Ising model on the three-layer fcc(111) film: how to share the energy among clusters

The infinite three-layer fcc(111) film consists of the integer points (x, y, z) with x − y ≡ z mod 3 and z = 0, 2 (type A) or 1 (type B), with metric R² = x² + xy + y² + 2z². Each site has a spin σ = ±1, and H = Σ J σᵢσⱼ − Σ h σᵢ, counting each pair once, with couplings labelled by symmetry class.

class | R² | example | pairs per site
1 | 3 | (0,0,0) to (1,1,0), A–A | 2
1′ | 3 | (0,0,0) to (1,0,1), A–B | 2
1″ | 3 | (1,0,1) to (0,2,1), B–B | 1

Bound the ground-state energy per site, E₀, for (J₁, J₁′, J₁″, h) = (3, −3, 2, 1), (2, −2, 1, 5) and (4, −2, 4, 3).

With spatial averages M = ⟨σ⟩ and C = ⟨σᵢσⱼ⟩, the energy per site is E = 2J₁C₁ + 2J₁′C₁′ + J₁″C₁″ − (2/3)hM_A − (1/3)hM_B. If a cluster's energy ε averages to E over its symmetry images, then E₀ ≥ min ε. Equal shares divide each coefficient by the number of such terms in the cluster. Optimized shares, from a linear program, move weight between terms that are congruent under the lattice's symmetries. Consistent marginals also allow differences of congruent products that are not in H, which average to zero too. Every bound is checked exactly on all states. The clusters need not be nested, and a site's letter also stands for its value.

sites | cluster | terms in M_A, M_B, C₁, C₁′, C₁″ | states up to symmetry
6 | a (0,0,0), b (1,1,0), c (−1,2,0), d (1,0,1), e (−1,1,1), f (0,2,1) | 3, 3, 3, 6, 3 | 20
7 | a (0,0,0), b (1,1,0), c (−1,2,0), d (1,0,1), e (−1,1,1), f (0,2,1), g (0,1,2) | 4, 3, 3, 9, 3 | 40
8 | a (0,0,0), b (−1,2,0), c (1,0,1), d (−1,1,1), e (2,1,1), f (0,2,1), g (2,0,2), k (1,2,2) | 4, 4, 2, 8, 5 | 84
10 | a (0,0,0), b (1,1,0), c (−1,2,0), d (0,−1,1), e (1,0,1), f (−1,1,1), g (2,1,1), k (0,2,1), l (−2,3,1), m (0,1,2) | 4, 6, 3, 12, 9 | 240
13 | a (2,−1,0), b (0,0,0), c (1,1,0), d (2,−2,1), e (0,−1,1), f (3,−1,1), g (1,0,1), k (−1,1,1), l (2,1,1), m (0,2,1), o (1,−1,2), p (2,0,2), r (0,1,2) | 6, 7, 6, 18, 12 | 828

The 7-site cluster can be checked by hand. The table below lists its states up to symmetry, with their sums of the terms in M_A, M_B, C₁, C₁′, C₁″, and their energies.
For (3, −3, 2, 1), equal shares for (M_A, M_B, C₁, C₁′, C₁″) are (−1/6, −1/9, 2, −2/3, 2/3), which gives ε₁ ≥ −46/9. Adding (5/18)g − (5/54)(a + b + c), which averages to 0, gives ε₁′ ≥ −133/27.
For (2, −2, 1, 5), equal shares are (−5/6, −5/9, 4/3, −4/9, 1/3), which gives ε₂ ≥ −53/9. Adding (17/18)g − (17/54)(a + b + c) + (1/3)(dg + eg + fg) − (1/6)(ad + ae + bd + bf + ce + cf), which averages to 0, gives ε₂′ ≥ −124/27.
For (4, −2, 4, 3), equal shares are (−1/2, −1/3, 8/3, −4/9, 4/3), which gives ε₃ ≥ −20/3. Adding (5/6)g − (5/18)(a + b + c), which averages to 0, gives ε₃′ ≥ −55/9.

abcdefg | sums of its terms | 18ε₁ | 27ε₁′ | 18ε₂ | 27ε₂′ | 18ε₃ | 9ε₃′
+++++++ | 4, 3, 3, 9, 3 | 18 | 27 | −72 | −108 | 90 | 45
++++++− | 2, 3, 3, 3, 3 | 96 | 129 | 6 | −96 | 156 | 63
+++++−+ | 4, 1, 3, 3, −1 | 46 | 69 | −28 | −42 | 54 | 27
+++++−− | 2, 1, 3, 1, −1 | 76 | 99 | 18 | −42 | 88 | 29
++++−−+ | 4, −1, 3, −3, −1 | 122 | 183 | 40 | 60 | 114 | 57
++++−−− | 2, −1, 3, −1, −1 | 104 | 141 | 54 | 48 | 116 | 43
+++−−−+ | 4, −3, 3, −9, 3 | 246 | 369 | 132 | 198 | 270 | 135
+++−−−− | 2, −3, 3, −3, 3 | 180 | 255 | 114 | 174 | 240 | 105
++−++++ | 2, 3, −1, 5, 3 | −72 | −103 | −106 | −124 | −52 | −21
++−+++− | 0, 3, −1, −1, 3 | 6 | −1 | −28 | −112 | 14 | −3
++−++−+ | 2, 1, −1, 3, −1 | −92 | −133 | −94 | −124 | −120 | −55
++−++−− | 0, 1, −1, 1, −1 | −62 | −103 | −48 | −124 | −86 | −53
++−+−−+ | 2, −1, −1, 1, −1 | −64 | −91 | −58 | −88 | −92 | −41
++−+−−− | 0, −1, −1, 3, −1 | −82 | −133 | −44 | −100 | −90 | −55
++−−+++ | 2, 1, −1, −1, −1 | −44 | −61 | −62 | −58 | −88 | −39
++−−++− | 0, 1, −1, −3, −1 | −14 | −31 | −16 | −58 | −54 | −37
++−−+−+ | 2, −1, −1, −3, −1 | −16 | −19 | −26 | −22 | −60 | −25
++−−+−− | 0, −1, −1, −1, −1 | −34 | −61 | −12 | −34 | −58 | −39
++−−−−+ | 2, −3, −1, −5, 3 | 60 | 95 | 34 | 50 | 64 | 37
++−−−−− | 0, −3, −1, 1, 3 | −6 | −19 | 16 | 26 | 34 | 7
+−−++++ | 0, 3, −1, 1, 3 | −18 | −17 | −44 | 4 | −2 | 9
+−−+++− | −2, 3, −1, −5, 3 | 60 | 85 | 34 | 16 | 64 | 27
+−−++−+ | 0, 1, −1, 3, −1 | −86 | −119 | −64 | −62 | −102 | −41
+−−++−− | −2, 1, −1, 1, −1 | −56 | −89 | −18 | −62 | −68 | −39
+−−+−++ | 0, 1, −1, −1, −1 | −38 | −47 | −32 | 4 | −70 | −25
+−−+−+− | −2, 1, −1, −3, −1 | −8 | −17 | 14 | 4 | −36 | −23
+−−+−−+ | 0, −1, −1, 1, −1 | −58 | −77 | −28 | −26 | −74 | −27
+−−+−−− | −2, −1, −1, 3, −1 | −76 | −119 | −14 | −38 | −72 | −41
+−−−−++ | 0, −1, −1, −3, −1 | −10 | −5 | 4 | 40 | −42 | −11
+−−−−+− | −2, −1, −1, −1, −1 | −28 | −47 | 18 | 28 | −40 | −25
+−−−−−+ | 0, −3, −1, −1, 3 | 18 | 37 | 32 | 46 | 50 | 35
+−−−−−− | −2, −3, −1, 5, 3 | −48 | −77 | 14 | 22 | 20 | 5
−−−++++ | −2, 3, 3, −3, 3 | 180 | 285 | 114 | 276 | 240 | 135
−−−+++− | −4, 3, 3, −9, 3 | 258 | 387 | 192 | 288 | 306 | 153
−−−++−+ | −2, 1, 3, −1, −1 | 112 | 183 | 94 | 210 | 140 | 85
−−−++−− | −4, 1, 3, −3, −1 | 142 | 213 | 140 | 210 | 174 | 87
−−−+−−+ | −2, −1, 3, 1, −1 | 92 | 153 | 98 | 180 | 136 | 83
−−−+−−− | −4, −1, 3, 3, −1 | 74 | 111 | 112 | 168 | 138 | 69
−−−−−−+ | −2, −3, 3, 3, 3 | 120 | 195 | 126 | 186 | 228 | 129
−−−−−−− | −4, −3, 3, 9, 3 | 54 | 81 | 108 | 162 | 198 | 99

For (3, −3, 2, 1), take σ = −1 only where x + y + z ≡ 0 mod 2 (6-site cell). Its moments (M_A, M_B, C₁, C₁′, C₁″) are (0, 0, −1/3, 1/3, −1/3), so E₀ ≤ −14/3. The table gives a lowest state of each cluster under equal shares, and its lower bounds. Gaps, in brackets, are relative to the ordering energy (a uniformly random configuration’s energy minus this one’s), 14/3. Consistent marginals gain nothing over optimized shares on these clusters. An entry “same” repeats the bound to its left.

sites | lowest state | equal | optimized
6 | ++−++− | −5 (7.1%) | same
7 | ++−++−+ | −46/9 (9.5%) | −133/27 (5.6%)
8 | +−+++−+− | −287/30 (105%) | −61/9 (45%)
10 | ++−+++++−+ | −49/9 (17%) | −133/27 (5.6%)
13 | ++−++++−−−++− | −332/63 (13%) | −14/3

So E₀ = −14/3. On 7 sites equal shares pick ++−++−+, which, averaged over the cluster's symmetries, gives ⟨a⟩ = 1/3 but ⟨g⟩ = 1, although these are congruent.

For (2, −2, 1, 5), take σ = −1 only where 3x + z ≡ 0, 5 mod 9 (9-site cell). Its moments are (1/3, 1, −1/3, 1/3, 1), so E₀ ≤ −40/9. Gaps, in brackets, are relative to the ordering energy, 40/9. Consistent marginals gain nothing over optimized shares on these clusters.

sites | lowest state | equal | optimized
6 | ++−++− | −14/3 (5.0%) | same
7 | ++−++++ | −53/9 (33%) | −124/27 (3.3%)
8 | +−+++−+− | −211/30 (58%) | −44/9 (10%)
10 | ++−+++++−+ | −56/9 (40%) | −124/27 (3.3%)
13 | ++−++++++−++− | −75/14 (21%) | −40/9

So E₀ = −40/9. On 7 sites equal shares pick ++−++++, which gives ⟨ad⟩ = 1/3 but ⟨dg⟩ = 1.

For (4, −2, 4, 3), take σ = −1 only where 3x + z ≡ 0, 1, 5 mod 9 (9-site cell). Its moments are (1/3, 1/3, −1/3, 1/9, −1/3), so E₀ ≤ −49/9. Gaps, in brackets, are relative to the ordering energy, 49/9. Consistent marginals gain nothing over optimized shares on these clusters.

sites | lowest state | equal | optimized
6 | ++−++− | −19/3 (16%) | same
7 | ++−++−+ | −20/3 (22%) | −55/9 (12%)
8 | +−+++−+− | −113/10 (108%) | −29/3 (78%)
10 | ++−++−−+−+ | −19/3 (16%) | −55/9 (12%)
13 | ++−+−−+++−++− | −373/63 (8.7%) | −49/9

So E₀ = −49/9.

The linear programs for the two largest clusters took 0.1 s on 10 sites and 0.3 s on 13 sites.